Testing the harmonic approximation for a well between two plateaus

(a) A particle on the line has H = −d²/dx² + V with V = (1/4) tanh⁴x + (1/2) tanh³x + 8 tanh²x (ħ²/2m = 1). E₀ is its lowest energy. Let C be the estimate of E₀ from the harmonic approximation at the minimum of V. Prove or refute the claim E₀ ≥ C.
(b) As in (a), with V = (1/4) tanh⁴x + (1/2) tanh³x + 12 tanh²x.
(c) As in (a), with V = (1/4) tanh⁴x + (1/2) tanh³x + 20 tanh²x.

Bounds are rounded outwards (lower ones down, upper ones up), and in the proof C is rounded towards E₀. Gaps and percentages come from the rounded numbers as printed.

(a) Put t = tanh x ∈ (−1, 1), so that t′ = 1 − t² and V = t⁴/4 + t³/2 + 8t², which tends to 31/4 on the left and 35/4 on the right.

V has its least value 0 at t = 0, where its second derivative in x is 16. So C = √8 = 2√2 > 2.8284.

Take ψ = φ = (sech x)^(5/2), so that ψ′/φ = −5t/2. Averaging over the normalized φ², (n + 5)⟨tⁿ⁺¹⟩ = n⟨tⁿ⁻¹⟩, so ⟨t²⟩ = 1/6, ⟨t³⟩ = 0 and ⟨t⁴⟩ = 1/16. Then
  kinetic = ⟨25t²/4⟩ = 25/24
  potential = ⟨t⁴/4 + t³/2 + 8t²⟩ = 1/64 + 4/3 = 259/192
and E₀ ≤ 25/24 + 259/192 = 153/64 < 2.3907. That is less than C, so the claim is false.

A valid lower bound. For real W(x), integrating ‖ψ′ + Wψ‖² by parts gives H = A†A + U, with A = d/dx + W and U = V + W′ − W². As A†A ≥ 0, E₀ ≥ inf U, and a number lies under U if the difference can be written with no negative term. With W = at, U = t⁴/4 + t³/2 + (−a² − a + 8)t² + a, and inf U is largest near a = 2.33. For W = 58t/25,
  W′ = 58/25 − 58t²/25 and W² = 3364t²/625
  U = t⁴/4 + t³/2 + 186t²/625 + 58/25
  U − 58/25 = t⁴/4 + t³/2 + 186t²/625 = (1/4)t²(t + 1)² + 119t²/2500 ≥ 0
so E₀ ≥ 58/25 = 2.32.

So 2.3200 ≤ E₀ ≤ 2.3907, a gap of 3.0% of the zero-point energy. Numerically (uncertified) E₀ ≈ 2.38692. On the same scale the lower bound misses it by 2.8%, and the upper by 0.16%. C ≈ 2.82843 lies above the numerical E₀ by 18% of that scale.

(b) Put t = tanh x ∈ (−1, 1), so that t′ = 1 − t² and V = t⁴/4 + t³/2 + 12t², which tends to 47/4 on the left and 51/4 on the right.

V has its least value 0 at t = 0, where its second derivative in x is 24. So C = √12 = 2√3 > 3.464.

Take ψ = φ = sech³x, so that ψ′/φ = −3t. Averaging over the normalized φ², (n + 6)⟨tⁿ⁺¹⟩ = n⟨tⁿ⁻¹⟩, so ⟨t²⟩ = 1/7, ⟨t³⟩ = 0 and ⟨t⁴⟩ = 1/21. Then
  kinetic = ⟨9t²⟩ = 9/7
  potential = ⟨t⁴/4 + t³/2 + 12t²⟩ = 1/84 + 12/7 = 145/84
and E₀ ≤ 9/7 + 145/84 = 253/84 < 3.012. That is less than C, so the claim is false.

A valid lower bound. With W = at, U = t⁴/4 + t³/2 + (−a² − a + 12)t² + a, and inf U is largest near a = 2.96. For W = 74t/25,
  W′ = 74/25 − 74t²/25 and W² = 5476t²/625
  U = t⁴/4 + t³/2 + 174t²/625 + 74/25
  U − 74/25 = t⁴/4 + t³/2 + 174t²/625 = (1/4)t²(t + 1)² + 71t²/2500 ≥ 0
so E₀ ≥ 74/25 = 2.96.

So 2.960 ≤ E₀ ≤ 3.012, a gap of 1.7% of the zero-point energy. Numerically (uncertified) E₀ ≈ 3.0109. On the same scale the lower bound misses it by 1.7%, and the upper by 0.037%. C ≈ 3.4641 lies above the numerical E₀ by 15% of that scale.

(c) Put t = tanh x ∈ (−1, 1), so that t′ = 1 − t² and V = t⁴/4 + t³/2 + 20t², which tends to 79/4 on the left and 83/4 on the right.

V has its least value 0 at t = 0, where its second derivative in x is 40. So C = √20 = 2√5 > 4.4721.

Take ψ = φ = sech⁴x, so that ψ′/φ = −4t. Averaging over the normalized φ², (n + 8)⟨tⁿ⁺¹⟩ = n⟨tⁿ⁻¹⟩, so ⟨t²⟩ = 1/9, ⟨t³⟩ = 0 and ⟨t⁴⟩ = 1/33. Then
  kinetic = ⟨16t²⟩ = 16/9
  potential = ⟨t⁴/4 + t³/2 + 20t²⟩ = 1/132 + 20/9 = 883/396
and E₀ ≤ 16/9 + 883/396 = 529/132 < 4.0076. That is less than C, so the claim is false.

A valid lower bound. With W = at, U = t⁴/4 + t³/2 + (−a² − a + 20)t² + a, and inf U is largest near a = 3.97. For W = 119t/30,
  W′ = 119/30 − 119t²/30 and W² = 14161t²/900
  U = t⁴/4 + t³/2 + 269t²/900 + 119/30
  U − 119/30 = t⁴/4 + t³/2 + 269t²/900 = (1/4)t²(t + 1)² + 11t²/225 ≥ 0
so E₀ ≥ 119/30 > 3.9666.

So 3.9666 ≤ E₀ ≤ 4.0076, a gap of 1.0% of the zero-point energy. Numerically (uncertified) E₀ ≈ 4.00719. On the same scale the lower bound misses it by 1.0%, and the upper by 0.010%. C ≈ 4.47214 lies above the numerical E₀ by 12% of that scale.